Is there a complete gap above band 1 of a rectangular lattice with plane group p2mm?

An atom in the infinite continuum has H = −∇² + V with

V = −0.6 cos y + 0.5 cos x cos 2y.

The coordinates are the phases bᵢ·r of the cell's reciprocal basis, so ∇² = ∂x² + 0.75∂y², with energies in units of ħ²b₁²/2m. Reciprocal vectors G = (h, j) have integer entries, and |G|² = h² + 0.75j². Bound Δ = min E₂(k) − max E₁(k), over the whole Brillouin zone of the primitive cell.

Bounds are rounded outwards (lower ones down, upper ones up), and squared distances are rounded up. Percentages and bounds on Δ come from the printed numbers, unless marked “before rounding” or “by slope”.

Term by term, V ≥ v = −(0.6×1 + 0.5×1) = −1.1. Treated as separate oscillators (uncertified), the wells give Δ ≈ 0.30.

well at (in units of π) | per primitive cell | V | curvatures κ | quanta √(2κ) | lowest level
(1, 0) | 1 | −1.10 | 0.500, 1.95 | 1.00, 1.97 | 0.39
(0, 0.40) | 2 | −0.59 | 0.410, 1.37 | 0.906, 1.66 | 0.69
(1, 1) | 1 | 0.10 | 0.500, 1.05 | 1.00, 1.45 | 1.33

Symmetry and time reversal leave 1/4 of the zone, a quadrilateral with corners Γ = (0, 0), Y = (0, 1/2), X = (1/2, 0) and S = (1/2, 1/2), where |k|² ≤ 7/16. Plane waves up to a cutoff give upper bounds. On the rest H(k) ≥ d(G) = (|G| − |k|max)² − 1.1. If every d exceeds 0.8, subtracting Σ V|G⟩⟨G|V/(d − 0.8) over them (Schur) gives a lower matrix, whose levels below 0.8 are lower bounds at every k. Where a coarse search puts the edges, the two matrices give:

G² up to | waves | least d | E₁ at S | E₂ at X
3 | 11 | (√4 − 0.661)² − 1.1 ≈ 0.7 | ≤ 0.0595, no lower bound | ≤ 0.0774, no lower bound
6.75 | 23 | (√7 − 0.661)² − 1.1 ≈ 2.8 | [0.0218, 0.0325] | [0.0652, 0.0736]
13 | 51 | (√15.75 − 0.661)² − 1.1 ≈ 9.8 | [0.027480, 0.027519] | [0.0702170, 0.0702194]
27 | 95 | (√27.75 − 0.661)² − 1.1 ≈ 20.1 | [0.0274879, 0.0274882] | [0.0702178, 0.0702180]

With 95 waves, the symmetry points and corners show that Δ ≤ 0.0703 − 0.0274 = 0.0429:

k | levels for V = 0 | E₁ | E₂
Γ | 0, 3/4 (×2) | [−0.2145, −0.2144] | [0.6768, 0.6769]
Y | 3/16 (×2) | [−0.1813, −0.1812] | [0.3946, 0.3947]
X | 1/4 (×2) | [0.0006, 0.0007] | [0.0702, 0.0703]
S | 7/16 (×4) | [0.0274, 0.0275] | [0.1117, 0.1118]

In between, use that H(k) − |k|² is affine in k. Cut the domain into six cells and freeze the lowest state of each centre. Its energy is at least E₁ and convex in k, so the corners prove E₁ ≤ 0.0709:

corners | top Ritz value there
Γ, Y, (1/4, 1/4) | −0.1778, −0.1260, −0.1370
Γ, X, (1/4, 1/4) | −0.2093, 0.0346, −0.1226
(1/4, 1/4), Y, S | −0.1116, −0.1714, 0.0709
(1/4, 1/4), X, (1/2, 1/4) | −0.1246, 0.0363, 0.0406
(1/4, 1/4), (1/2, 1/4), (3/8, 3/8) | −0.1334, 0.0416, −0.0452
(3/8, 3/8), (1/2, 1/4), S | −0.0374, 0.0385, 0.0559

For E₂, cut the domain afresh, and in each cell add to the lower matrix a large multiple of the projector on the centre's lowest state. That has rank one, so the least eigenvalue μ is still at most E₂. For any point c, μ − |k − c|² is concave in k, so its least value at the corners bounds the whole cell. With rounded entries this gives E₂ ≥ 0.0446:

corners | μ there | c | squared distance to c | least difference
Γ, Y, S | 0.6135, 0.3684, 0.0748 | S | 0.4375, 0.2500, 0 | 0.0748
Γ, (1/4, 0), (1/4, 1/4) | 0.6738, 0.3463, 0.3618 | (0.25, 0.08) | 0.0673, 0.0048, 0.0217 | 0.3401
(1/4, 0), (3/8, 1/8), (1/4, 1/4) | 0.3462, 0.1833, 0.3624 | (3/8, 1/8) | 0.0274, 0, 0.0274 | 0.1833
(1/4, 0), X, (3/8, 1/8) | 0.3441, 0.0448, 0.1841 | X | 0.0625, 0, 0.0274 | 0.0448
(1/4, 1/4), X, (1/2, 1/4) | 0.3544, 0.0494, 0.0665 | (0.5, 0.08) | 0.0842, 0.0048, 0.0217 | 0.0446
(1/4, 1/4), (1/2, 1/4), S | 0.3503, 0.0678, 0.0881 | (0.5, 0.32) | 0.0662, 0.0037, 0.0243 | 0.0638

Conversely, E₁ ≥ 0.0274879 at S and E₂ ≤ 0.0702180 at X, so Δ ≤ 0.0427301. The slack is the distance to that, as a share of its size. Now bisect the worst cell repeatedly, each half keeping its parent's bound if that is better. Here the corner values and distances aren't rounded. For comparison, the last column uses only that √(E + 1.1) has slope at most 1 in k, with at least as many cells.

cells | max E₁ ≤ | min E₂ ≥ | Δ ≥ | slack | time | Δ ≥, by slope
2 + 2 | 0.1466 | 0.0124 | −0.1342 | 414% | 19 ms | −1.2297
6 + 6 | 0.0709 | 0.0447 | −0.0262 | 161% | 88 ms | −0.6393
24 + 24 | 0.0360 | 0.0651 | 0.0291 | 32% | 0.4 s | −0.2236
100 + 100 | 0.027506 | 0.070213 | 0.042707 | 0.054% | 1.5 s | −0.0281
400 + 100 | 0.0274882 | 0.0702132 | 0.0427250 | 0.012% | 2.9 s | 0.0259

So 0.0427250 ≤ Δ ≤ 0.0427301, and the gap is complete. Before rounding, the cutoff's uncertainty in the two levels behind the upper bound makes up 2.8% of this interval. Discarding the cells whose bounds rule them out puts the maximum within 0.00096 of S and the minimum within 0.014 of X, up to symmetry, so the gap is indirect. The oscillator estimate is about 7.0 times the gap.

The same proof at other depths gives:

V scaled by | max E₁ | min E₂ | Δ
0.25 | [0.3546, 0.3547] | [0.2350, 0.2351] | [−0.1197, −0.1195]
0.5 | [0.2574, 0.2575] | [0.1953, 0.1955] | [−0.0622, −0.0619]
0.75 | [0.1477, 0.1478] | [0.1386, 0.1387] | [−0.0092, −0.0090]
1 | [0.0274879, 0.0274882] | [0.0702132, 0.0702180] | [0.0427250, 0.0427301]

The gap opens between 0.75 and 1 times this depth.